Dicke model of 2 + 1 qubits with a diamagnetic term

Qubits with Pauli matrices X, Y, Z form groups of N = 2 and 1, and Σₛ sums over group s. They couple to an untruncated mode through q = a + a† and yₛ = ΣₛXᵢ/√Nₛ. In units of a's quantum,
H = a†a + 0.25Σ₁Zᵢ + 0.75Σ₂Zᵢ + 0.25q² + 0.6qy₁ + 0.25qy₂.
Enclose the ground energy E over all spin sectors, and ⟨q²⟩.

Bounds are rounded outwards (lower ones down, upper ones up), and product states' energies are rounded up. Gaps come from the printed numbers.

With |A|² = A†A, a†a = |a − a†|²/4 + q²/4 − 1/2, so the commuting coordinates x = (q, y₁, y₂) have the potential xᵀKx/4, with K = [2, 1.2, 0.5; 1.2, 0, 0; 0.5, 0, 0]. The qubits' splittings are Δ = 0.5, 1.5. If each group were an oscillator (Holstein–Primakoff), the squared frequencies would be the eigenvalues of diag(1, 0.5, 1.5)(K + diag(0, 0.5, 1.5)), so z³ − 4.5z² + 4.4675z + 0.58875 = 0 and z ≈ −0.118, 1.74, 2.87. A negative root means that ⟨X⟩ = 0 is unstable at large N, so there is no estimate. A product state with ⟨X⟩ = 0.77, 0.231, and each mode in its best Gaussian state, gives E ≤ −1.0944. Ritz's method on 186 permutation-symmetric states about ⟨X⟩ = 0 gives E ≤ −1.2392, a gain of C ≈ 0.145.

From below, subtract |A|²/4 for one operator A on each mode and each qubit, as if the ground state were a Gaussian in x.
For a: A = (a − a†) + 1.34q + 0.73y₁ + 0.18y₂. Its commutator leaves (1.34 − 1)/2 = 0.17.
For a qubit of group 1: A = −icY + 0.96(X − y₁/√2) + (0.39q + 0.6y₁ − 0.04y₂)/√2. Its own X has the weight 0.96 + (0.6 − 0.96)/2 = 0.78, so c = 0.5/0.78 ≈ 0.64103 makes the commutator supply 0.25Z. In the sum over the group, Σ(X − y/√N)² = N − y² and its cross terms cancel, so the group costs 2(c² + 0.96²)/4 ≤ 0.6663.
For the single qubit: A = −icY + 0.22q − 0.09y₁ + 1.25y₂, with c = 1.5/1.25. Adding 1.27²(y₂² − 1)/4 = 0 makes its cost (c² + 1.27²)/4 ≤ 0.7633.
Let W's rows be the linear forms in x that end each A. What is left of K is
K + diag(0, 0.96², 1.27²) − WᵀW = [0.0039, 0.0076, −0.0006; 0.0076, 0.0206, 0.0051; −0.0006, 0.0051, 0.0164].
That is positive semidefinite, with the nonzero pivots 0.0039, 0.0058, 0.0095, so E ≥ 0.17 − 0.6663 − 0.7633 = −1.2596.

With more digits, and with parts of W left out:
restriction | lower bound | gap/C | time
no x in the mode's A (adiabatic) | −1.802 | 3.9 | 10 ms
W diagonal | −1.974 | 5.1 | 10 ms
no q in the qubits' A | −1.303 | 0.44 | 10 ms
no y in the mode's A | −1.550 | 2.1 | 20 ms
no restriction | −1.2492 | 0.069 | 20 ms

Re-optimized squares give H + 0.05q² ≥ −1.1915 and H − 0.05q² ≥ −1.3156. Subtracting E ≤ −1.2392 and dividing shows 0.954 ≤ ⟨q²⟩ ≤ 1.528 in the ground state, where a's vacuum has 1.

With one thing changed, and C taken afresh in each row:
change | product state's ⟨X⟩ | its energy | oscillator estimate | E | gap/C
mode–qubit couplings × 0.25 | 0, 0 | −1.042893 | −1.052425 | [−1.052319, −1.052307] | 0.0013
× 0.5 | 0, 0 | −1.04289 | −1.08515 | [−1.08277, −1.08251] | 0.0066
× 0.75 | 0, 0 | −1.0428 | −1.1712 | [−1.1423, −1.1402] | 0.022
× 1.5 | 0.965, 0.587 | −1.580 | unstable | [−1.712, −1.660] | 0.65
× 2 | 0.99, 0.812 | −2.477 | unstable | [−2.576, −2.506] | 2.4
each N × 4 | 0.77, 0.231 | −4.999 | unstable | [−5.162, −5.117] | 0.38
each N × 20 | 0.77, 0.231 | −25.824 | unstable | [−25.983, −25.899] | 1.1